Grand potential of free fermions on the stacked Shastry–Sutherland lattice with two types of bond at T = 1

The infinite stacked Shastry–Sutherland lattice has sites A, B, C and D in each cell (r₁,r₂,r₃). With a bare letter meaning cell 0, the bonds of type 1 are the translates of A–B, A–B(1,0,0), A–C, A–C(0,−1,0), A–D(1,−1,0), B–C, B–D, B–D(0,−1,0), C–D and C–D(1,0,0); those of type 2 are the translates of A–A(0,0,1), B–B(0,0,1), C–C(0,0,1) and D–D(0,0,1). Spinless fermions hop with the one-particle matrix h, whose elements are −1 on type 1 and −2 on type 2, with site energies 1 on A and −1 on B, C, D measured from the chemical potential. With Boltzmann's constant 1, bound W = −1/4 − T ln 2 − Ω, where Ω is the grand potential per site.

Bounds are rounded outwards (lower ones down, upper ones up), and the gaps between them come from the printed numbers.

Over h's eigenvalues ε, Ω = ⟨ε⟩/2 − T⟨ln 2cosh(ε/2T)⟩. So W is the mean of g(x) = ln cosh((1/2)√x) over the spectrum of x = h². As a sum of T ln(1 + x/ν²) over Matsubara frequencies ν, g has derivatives of alternating sign. The largest absolute row sum of h is 10, so x ≤ 100.

Summing the squares in a row of hᵏ gives the diagonal of h²ᵏ.
At A, h²: 2×2² + 6×1² = 14; h⁴: 14² + 14×4² + 4×2² + 12×1² = 448; h⁶: 2×60² + 4×37² + 36² + 24² + 20×12² + 2×8² + 26×6² + 4×5² + 4² + 4×3² + 8×2² + 8×1² = 18684.
At B and C, h²: 2×2² + 6×1² = 14; h⁴: 14² + 15×4² + 2×3² + 3×2² + 10×1² = 476; h⁶: 2×60² + 42² + 41² + 40² + 39² + 2×37² + 2×24² + 4×18² + 18×12² + 4×8² + 7² + 23×6² + 3×5² + 2×4² + 4×3² + 4×2² + 8×1² = 22844.
At D, h²: 2×2² + 6×1² = 14; h⁴: 14² + 14×4² + 4×3² + 4×2² + 8×1² = 480; h⁶: 2×60² + 44² + 2×41² + 2×39² + 36² + 8×18² + 20×12² + 2×8² + 2×7² + 22×6² + 2×5² + 4² + 4×3² + 4×2² + 8×1² = 23452.

For k = 0, 1, …, the moments mₖ = ⟨xᵏ⟩ begin 1, 14, 470, 21956, 1235124, 78156584, 5346250232, 385666327872. The means of (100 − x)xᵏ begin 86, 930, 25044, 960476, 45355816, 2469408168.

A Gauss, Radau or Lobatto rule replaces the spectrum by a few weighted nodes with the same moments up to order K, fixing none, one or both ends of x's range as nodes. The others are the roots of a polynomial that is orthogonal under the weight which vanishes at those ends. The rule integrates a Hermite interpolant of g, whose remainder has one sign, so rules with a node at 0 give lower bounds and the others upper bounds.
K = 1: Lobatto gives (43/50) g(0) + (7/50) g(100), so W ≥ 0.602.
   Gauss gives g(14), so W ≤ 1.202.
K = 2: Radau gives (137/235) g(0) + (98/235) g(235/7), so W ≥ 0.920.
   Radau gives 0.96428 g(465/43) + (137/3835) g(100) ≈ 0.9524 + 0.1539, so W ≤ 1.107.
K = 3: Lobatto gives 0.5146 g(0) + 0.47263 g(4174/155) + 0.012726 g(100) ≈ 0 + 0.901 + 0.055, so W ≥ 0.956.
   Gauss, from the roots of 137x² − 7688x + 43242, gives 0.8237 g(6.341) + 0.1763 g(49.78) ≈ 0.530 + 0.500, so W ≤ 1.030.
K = 4: Radau, from the roots of 21621x² − 1743104x + 24610586, gives 0.4213 g(0) + 0.5007 g(18.25) + 0.07795 g(62.37) ≈ 0 + 0.729 + 0.254, so W ≥ 0.983.
   Radau, from the roots of 322221x² − 14827504x + 66510186, gives 0.7601 g(5.037) + 0.2342 g(40.98) + 0.005742 g(100) ≈ 0.403 + 0.588 + 0.025, so W ≤ 1.016.
K = 5: Lobatto, from the roots of x² − 68.13523x + 802.0460, gives 0.3822 g(0) + 0.4985902 g(15.13203) + 0.1163 g(53.00) + 0.002911 g(100) ≈ 0 + 0.6343 + 0.3428 + 0.0125, so W ≥ 0.989.
   Gauss, from the roots of 1296125x³ − 135077503x² + 3191549922x − 9652992998, gives 0.6619 g(3.536) + 0.29865 g(29.658) + 0.03946 g(71.02) ≈ 0.2575 + 0.6075 + 0.1389, so W ≤ 1.004.

Gaps are relative to the last row's midpoint, W ≈ 0.998, and some odd K are skipped.
K | W ≥ | W ≤ | gap/W
6 | 0.9947 | 1.0013 | 0.66%
7 | 0.9959 | 0.9991 | 0.32%
8 | 0.9970 | 0.9985 | 0.15%
10 | 0.99751 | 0.99785 | 0.034%
12 | 0.997627 | 0.997705 | 0.0078%
14 | 0.997654 | 0.997673 | 0.0019%
These rules and 14 exact moments took 0.7 s. The high-temperature series begins 7/4 − 235/96 + 5489/720 − 583253/17920 ≈ −25.62, with growing terms. At K = 8, knowing only x ≤ 200 gives W ≤ 0.9988, and having no ceiling W ≤ 0.9991, which multiply the gap by 1.2 and 1.4.

The derivatives of ½√x tanh(√x/2T) and of √x alternate too. At K = 14, the first gives the energy −1.65272 ≤ ⟨H − μN⟩ ≤ −1.65253 per site, hence for the entropy s = (⟨H − μN⟩ − Ω)/T, 0.28808 ≤ s ≤ 0.28830. The second gives −1.804 ≤ Ω ≤ −1.765 at T = 0.